Rydberg blockade on an 8-site patch of the kagome lattice, at detuning Δ = 1.5

8 atoms sit on a triangular grid of spacing 1 (dots are empty):
 1   .   .   .
   2   .   3
 4   5   6   7
   .   8   .
A radius of 1.3 blockades 10 pairs: 1–2, 2–4, 2–5, 3–6, 3–7, 4–5, 5–6, 5–8, 6–7, 6–8. No such pair may be doubly excited. In units of half the Rabi frequency, H = −Σ σˣᵢ − Δk on the allowed configurations, where k counts excited atoms and Δ = 1.5. Bound the lowest energy E₀.

Bounds, including those on Hψ/ψ, ⟨k⟩ and the cliques' levels, are rounded outwards (lower ones down, upper ones up). Widths come from the printed bounds.

Keeping the blockade only inside the cliques {1}, {2,4,5}, {3,6,7}, {8} enlarges the space, which can only lower the energy. Each clique is then a superatom whose drive grows as √size, with lowest level −(1.5 + √(2.25 + 4×3))/2 > −2.638 and −(1.5 + √(2.25 + 4×1))/2 = −2, so E₀ ≥ −2×2.638 − 2×2 = −9.276.

Off-diagonal elements are ≤ 0, so E₀ ≥ min Hψ/ψ for any ψ > 0 (Barta). The N(k) configurations with k excitations leave at most F(k) atoms free to be excited. Take ψ = 1.17ᵏ. Then Hψ/ψ (last column) is lowest for an excited set that leaves the most free:
k | N | such a set | its free atoms | F | −k/1.17 − 1.5k − 1.17F ≥
0 | 1 | {} | {1…8} | 8 | −9.36
1 | 8 | {1} | {3…8} | 6 | −9.38
2 | 18 | {1,4} | {3,6,7,8} | 4 | −9.39
3 | 12 | {1,4,8} | {3,7} | 2 | −9.41
4 | 2 | {1,3,4,8} | {} | 0 | −9.42
So this ψ gives E₀ ≥ −9.42. From above, ψ = 1.7ᵏ weights the rows by N×2.89ᵏ ≈ 1, 23.1, 150, 290, 140. The unrounded weights give ⟨k⟩ ≥ 2.900, so E₀ ≤ −(1.5 + 2/1.7)⟨k⟩ ≤ −7.76.

Now let ψ be any function of k. Barta gives E₀ ≥ −9.41 if every ratio r(k) = ψ(k+1)/ψ(k) has F(k)r(k) ≤ 9.41 − 1.5k − k/r(k−1). Rounding each down:
  r(0) = 9.41/8 → 1.176
  r(1) = (9.41 − 1.5 − 1/1.176)/6 → 1.176
  r(2) = (9.41 − 3 − 2/1.176)/4 → 1.177
  r(3) = (9.41 − 4.5 − 3/1.177)/2 → 1.18
and finally 9.41 − 6 − 4/1.18 ≈ 0.020 ≥ 0. This is a tridiagonal eigenproblem with squared off-diagonals (k+1)F(k) = 8, 12, 12, 8. Rayleigh's upper bound replaces F(k) by its mean (k+1)N(k+1)/N(k), giving 8, 2²×18/8 ≈ 9.00, 3²×12/18 ≈ 6.00, 4²×2/12 ≈ 2.67.

Or each excited atom brings its own factor:
atoms | neighbours | factor | true occupation ≈
1 | 1: {2} | 1.74 | 0.78
3, 7 | 3: {6,7} | 1.18 | 0.36
4 | 4: {2,5} | 1.7 | 0.76
8 | 8: {5,6} | 1.71 | 0.76
2 | 2: {1,4,5} | 0.38 | 0.01
5 | 5: {2,4,6,8} | 0.37 | 0.01
6 | 6: {3,5,7,8} | 0.34 | 0.01
Of the 41 configurations, none is worse than the first of these three:
  {1,5} excited, {3,7} free: −3 − 1/1.74 − 1/0.37 − 2×1.18 ≥ −8.638
  {1,3,5} excited, none free: −4.5 − 1/1.74 − 1/1.18 − 1/0.37 ≥ −8.625
  {1,4,8} excited, {3,7} free: −4.5 − 1/1.74 − 1/1.7 − 1/1.71 − 2×1.18 ≥ −8.608
So E₀ ≥ −8.638, against −9.42 with one factor.

Barta's and Rayleigh's bounds, each optimized separately, with parameters counted after symmetry and widths relative to the 2.40787 that driving provably gains below −6:
  ψ(k), from the two tridiagonal eigenvalues (4 parameters): [−9.4032, −7.8458], 65%
  a factor per excited atom (7 parameters): [−8.5968, −8.4052], 8.0%
  × a function of k (10 parameters): [−8.4655, −8.4064], 2.5%
  × a factor per free atom (13 parameters): [−8.4136, −8.4078], 0.24%
  × pair factors at distance 2 in the blockade graph (18 parameters): [−8.40860, −8.40787], 0.030%
  eigenvector (all 41 configurations): [−8.40788, −8.40787]

Elsewhere ψ(k) gives [−1.80, −1.69] at Δ = −4, [−5.66, −4.61] at Δ = 0, [−10.93, −9.39] at Δ = 2 and [−80.40, −80.13] at Δ = 20. For large Δ the ends approach −4Δ − 8/Δ and −4Δ − 2.67/Δ.